Magnetization steps of spins 1/2 on a 10-site fragment of the triangular lattice

All 10 sites have spin s = 1/2. H = Σ J Sᵢ·Sⱼ over 13 bonds:
J = 1 on 1–2, 1–3, 2–3, 3–5, 3–6, 4–5, 5–6, 5–8, 6–7, 6–8, 8–9, 8–10, 9–10
Bound the lowest energy E(S) of each total spin. With M the total Sᶻ, which M are provably the ground state's in H − hM?

Bounds on E(S) are rounded outwards (lower ones down, upper ones up), and the largest ε is rounded up. Gaps, steps and percentages come from the printed numbers.

The polarized state has E(5) = 13×0.25 = 3.25. A magnon Σ uᵢS⁻ᵢ lowers this by ε if εuᵢ = Σⱼ J sⱼ(uᵢ − uⱼ). Here Σⱼ J sⱼ is 1 on {1,2,9,10}, 2 on {3,5,6,8} and 0.5 on {4,7}, which leads to ε(ε − 3/2)²(ε² − (5/2)ε + 1/2)(ε² − 3ε + 1)(ε³ − (9/2)ε² + 5ε − 5/4) = 0. The largest ε is the top root of ε³ − (9/2)ε² + 5ε − 5/4, just under 2.9476. Magnons are bosons whose hard cores and SᶻSᶻ repulsion (J > 0) only raise the energy, so E(5 − k) ≥ 3.25 − 2.9476k, and ε is the saturation field.

For S = 3, split H − (19/14)M into solvable pieces, whose minima add up to a lower bound. S(A) sums the spins on the sites A, and a ⊗ b → c gives the sizes of two spins and of their sum. M′ is a piece's own M:
  (2/7) S₁·S₂ − (2/7)M′ is least at 1/2 ⊗ 1/2 → 0: (2/7)×(−3/4) − (2/7)×0 = −3/14; likewise S₉·S₁₀
  S₄·S₅ − M′ is least at 1/2 ⊗ 1/2 → 0: −3/4 − 1×0 = −3/4; likewise S₆·S₇
  (2/7) S₃·S(1,2,5,6) is least at 1/2 ⊗ 2 → 3/2: (2/7)×(−3/2) = −3/7; likewise S₈·S(5,6,9,10)
  (5/14) S(1,2,3)² − (15/14)M′ is least at spin 1/2: (5/14)×(3/4) − (15/14)×(1/2) = −15/56; likewise S(8,9,10)²
  (1/4) S(3,5,6)² − (1/14)M′ is least at spin 1/2: (1/4)×(3/4) − (1/14)×(1/2) = 17/112; likewise S(5,6,8)²
  (3/14) S(3,8)·S(5,6) − (3/14)M′ is least at 1 ⊗ 1 → 0: (3/14)×(−2) − (3/14)×0 = −3/7
Bonds in several pieces get their full J: 5/7 + 2/7 = 1 on 1–2, 1–3; 1/2 + 2/7 + 3/14 = 1 on 3–5; 2×1/2 = 1 on 5–6 (and bonds equivalent by symmetry). The pieces' fields total 15/14 + 2/7 = 19/14 on 1, 2, 9, 10; 15/14 + 3/14 + 1/14 = 19/14 on 3, 8; 1 on 4, 7; 1 + 3/14 + 2×1/14 = 19/14 on 5, 6. The field missing on single spins costs at most 2×(5/14)×(1/2) = 5/14. Subtract the squares' s(s+1) terms, 153/56. The sum is −2×3/14 − 2×3/4 − 2×3/7 − 2×15/56 + 2×17/112 − 3/7 − 5/14 − 153/56 = −183/28, so at M = S, E(S) ≥ −183/28 + (19/14)S.

A moment bound minimizes ⟨H⟩ requiring only ⟨O†O⟩ ≥ 0 for spin polynomials O of a given degree (at degree 3, scalars and vectors on connected sites), and that S² acts as S(S+1) in the moments used. From degree 2 it also uses two facts about a sector's lowest state: ⟨[H, Sᵢ·Sⱼ×Sₖ]⟩ = 0, and ⟨[O, [H, O]]⟩ ≥ 0 for O = Σ c Sᵢ·Sⱼ. At S = 3 the sizes are 13 (<0.1 s), 107 (0.1 s) and 161 (0.2 s) moments. Certified bounds on E(S), with the pieces retuned for each S:
S | multiplets | magnons ≥ | pieces ≥ | degree 1 ≥ | degree 2 ≥ | degree 3 ≥ | trial ≤
4 | 9 | 0.302 | −0.125 | −3.492 | 0.302 | 0.302 | 0.303
3 | 35 | −2.646 | −2.465 | −4.501 | −1.889 | −1.874 | −1.872
2 | 75 | −5.593 | −3.750 | −5.251 | −2.900 | −2.793 | −2.679
1 | 90 | −8.541 | −4.250 | −5.751 | −3.790 | −3.789 | −3.788
0 | 42 | −11.488 | −4.250 | −6.001 | −3.688 | −3.639 | −3.638

Relative to the spectrum's width, about 3.25 + 3.788 = 7.038, the worst gaps to the trial energies are 112% for magnons (at S = 0), 15% for pieces (at S = 2), 54% for degree 1 (at S = 4), 3.1% for degree 2 (at S = 2) and 1.6% for degree 3 (at S = 2).

M = S is lowest wherever its trial energy − hS is below the lower bound − hS′ of every other spin S′. That proves these steps below saturation, with their ends rounded inwards:
  M = 1 between h = 0 and (−1.874 + 3.788)/2 = 0.957
  M = 3 between h = (−1.872 + 3.789)/2 ≈ 0.959 and 0.302 + 1.872 = 2.174
  M = 4 between h = 0.303 + 1.874 = 2.177 and 3.25 − 0.303 = 2.947
The widest of these, at 3/5 of the full M, spans 41% of the saturation field. With the upper and lower bounds swapped, the same test shows that S = 0 and 2 are never lowest at any h ≥ 0.